Testing seven moments of three qubits

X, Y, Z are Pauli matrices. Does any state have these means?
  (a) ⟨X₁⟩ = −0.4, ⟨X₃⟩ = 0, ⟨X₁X₃⟩ = −0.4, ⟨Z₁X₂⟩ = 0.6, ⟨X₁Y₂Y₃⟩ = −0.8, ⟨Y₁Z₂Y₃⟩ = 0.8, ⟨Z₁Z₂Z₃⟩ = 0.4
  (b) ⟨X₁⟩ = 0, ⟨X₃⟩ = 0.7, ⟨X₁X₃⟩ = 0.3, ⟨Z₁X₂⟩ = −0.6, ⟨X₁Y₂Y₃⟩ = 0, ⟨Y₁Z₂Y₃⟩ = −0.5, ⟨Z₁Z₂Z₃⟩ = 0.8
  (c) ⟨X₁⟩ = 0.3, ⟨X₃⟩ = −0.7, ⟨X₁X₃⟩ = −0.8, ⟨Z₁X₂⟩ = 0.4, ⟨X₁Y₂Y₃⟩ = −0.3, ⟨Y₁Z₂Y₃⟩ = −0.5, ⟨Z₁Z₂Z₃⟩ = −0.7
  (d) ⟨X₁⟩ = 0.3, ⟨X₃⟩ = −0.7, ⟨X₁X₃⟩ = −0.4, ⟨Z₁X₂⟩ = −0.2, ⟨X₁Y₂Y₃⟩ = −0.2, ⟨Y₁Z₂Y₃⟩ = −0.8, ⟨Z₁Z₂Z₃⟩ = −0.4

(a) For A = x₁·Z₂ + x₂·iZ₁Y₂ + x₃·Z₁Z₃ + x₄·iY₁Z₃ + x₅·Y₁Y₃ with real x, every state has ⟨A†A⟩ = xᵀMx ≥ 0. Here Mᵢⱼ is the real part of ⟨Oᵢ†Oⱼ⟩, for the operators O in A:
  M₁₁ = 1; M₁₂ = ⟨Z₁X₂⟩; M₁₃ = ⟨Z₁Z₂Z₃⟩; M₁₄ = 0; M₁₅ = ⟨Y₁Z₂Y₃⟩
  M₂₂ = 1; M₂₃ = 0; M₂₄ = 0; M₂₅ = −⟨X₁Y₂Y₃⟩
  M₃₃ = 1; M₃₄ = ⟨X₁⟩; M₃₅ = −⟨X₁X₃⟩
  M₄₄ = 1; M₄₅ = −⟨X₃⟩
  M₅₅ = 1
With the given numbers, M = [[1, 0.6, 0.4, 0, 0.8], [0.6, 1, 0, 0, 0.8], [0.4, 0, 1, −0.4, 0.4], [0, 0, −0.4, 1, 0], [0.8, 0.8, 0.4, 0, 1]]. No principal 2 × 2 minor is negative. Completing squares,
  5xᵀMx = (1/5)(−2x₃ + 5x₄)² + (1/5)(3x₁ + 5x₂ + 4x₅)² + (1/20)(8x₁ + 5x₃ + 4x₅)² + (x₃ + x₅)² + (39/20)x₃².

No square has a negative coefficient, which proves nothing by itself. But the means are those of |↑↑↑⟩ + |↑↑↓⟩ + |↑↓↑⟩ + |↑↓↓⟩ + |↓↑↑⟩ − 2|↓↑↓⟩ − |↓↓↑⟩ (with Z = 1 on ↑), of squared norm 10.

(b) With the given numbers, M = [[1, −0.6, 0.8, 0, −0.5], [−0.6, 1, 0, 0, 0], [0.8, 0, 1, 0, −0.3], [0, 0, 0, 1, −0.7], [−0.5, 0, −0.3, −0.7, 1]]. Completing squares,
  10xᵀMx = (2/5)(−3x₁ + 5x₂)² + (1/10)(10x₄ − 7x₅)² + (1/10)(8x₁ + 10x₃ − 3x₅)² + (1/105)(−13x₁ + 21x₅)² − (169/105)x₁².

The squared forms are independent, so a negative coefficient makes xᵀMx negative for some x, and no state has these means. For example, A = 2Z₂ + iZ₁Y₂ − Z₁Z₃ + iY₁Z₃ + Y₁Y₃ demands 8 + 4⟨Z₁X₂⟩ − 4⟨Z₁Z₂Z₃⟩ + 4⟨Y₁Z₂Y₃⟩ − 2⟨X₁Y₂Y₃⟩ − 2⟨X₁⟩ + 2⟨X₁X₃⟩ − 2⟨X₃⟩ ≥ 0, but 8 + 4·(−0.6) − 4·0.8 + 4·(−0.5) + 2·0.3 − 2·0.7 = −0.4.

(c) With the given numbers, M = [[1, 0.4, −0.7, 0, −0.5], [0.4, 1, 0, 0, 0.3], [−0.7, 0, 1, 0.3, 0.8], [0, 0, 0.3, 1, 0.7], [−0.5, 0.3, 0.8, 0.7, 1]]. Completing squares,
  10xᵀMx = (1/10)(4x₁ + 10x₂ + 3x₅)² + (1/10)(3x₃ + 10x₄ + 7x₅)² + (1/210)(42x₁ − 35x₃ − 31x₅)² + (1/735)(49x₃ + 11x₅)² − (53/98)x₅².

No state has these means: A = Z₂ − iZ₁Y₂ − Z₁Z₃ − 2iY₁Z₃ + 3Y₁Y₃ demands 16 − 2⟨Z₁X₂⟩ − 2⟨Z₁Z₂Z₃⟩ + 6⟨Y₁Z₂Y₃⟩ + 6⟨X₁Y₂Y₃⟩ + 4⟨X₁⟩ + 6⟨X₁X₃⟩ + 12⟨X₃⟩ ≥ 0, but 16 − 2·0.4 − 2·(−0.7) + 6·(−0.5) + 6·(−0.3) + 4·0.3 + 6·(−0.8) + 12·(−0.7) = −0.2.

(d) With the given numbers, M = [[1, −0.2, −0.4, 0, −0.8], [−0.2, 1, 0, 0, 0.2], [−0.4, 0, 1, 0.3, 0.4], [0, 0, 0.3, 1, 0.7], [−0.8, 0.2, 0.4, 0.7, 1]]. Completing squares,
  10xᵀMx = (2/5)(−x₁ + 5x₂ + x₅)² + (1/10)(3x₃ + 10x₄ + 7x₅)² + (1/60)(24x₁ − 10x₃ − 19x₅)² + (1/6690)(223x₃ − 38x₅)² − (1367/892)x₅².

No state has these means: A = 2Z₂ − iY₁Z₃ + 2Y₁Y₃ demands 9 + 8⟨Y₁Z₂Y₃⟩ + 4⟨X₃⟩ ≥ 0, but 9 + 8·(−0.8) + 4·(−0.7) = −0.2.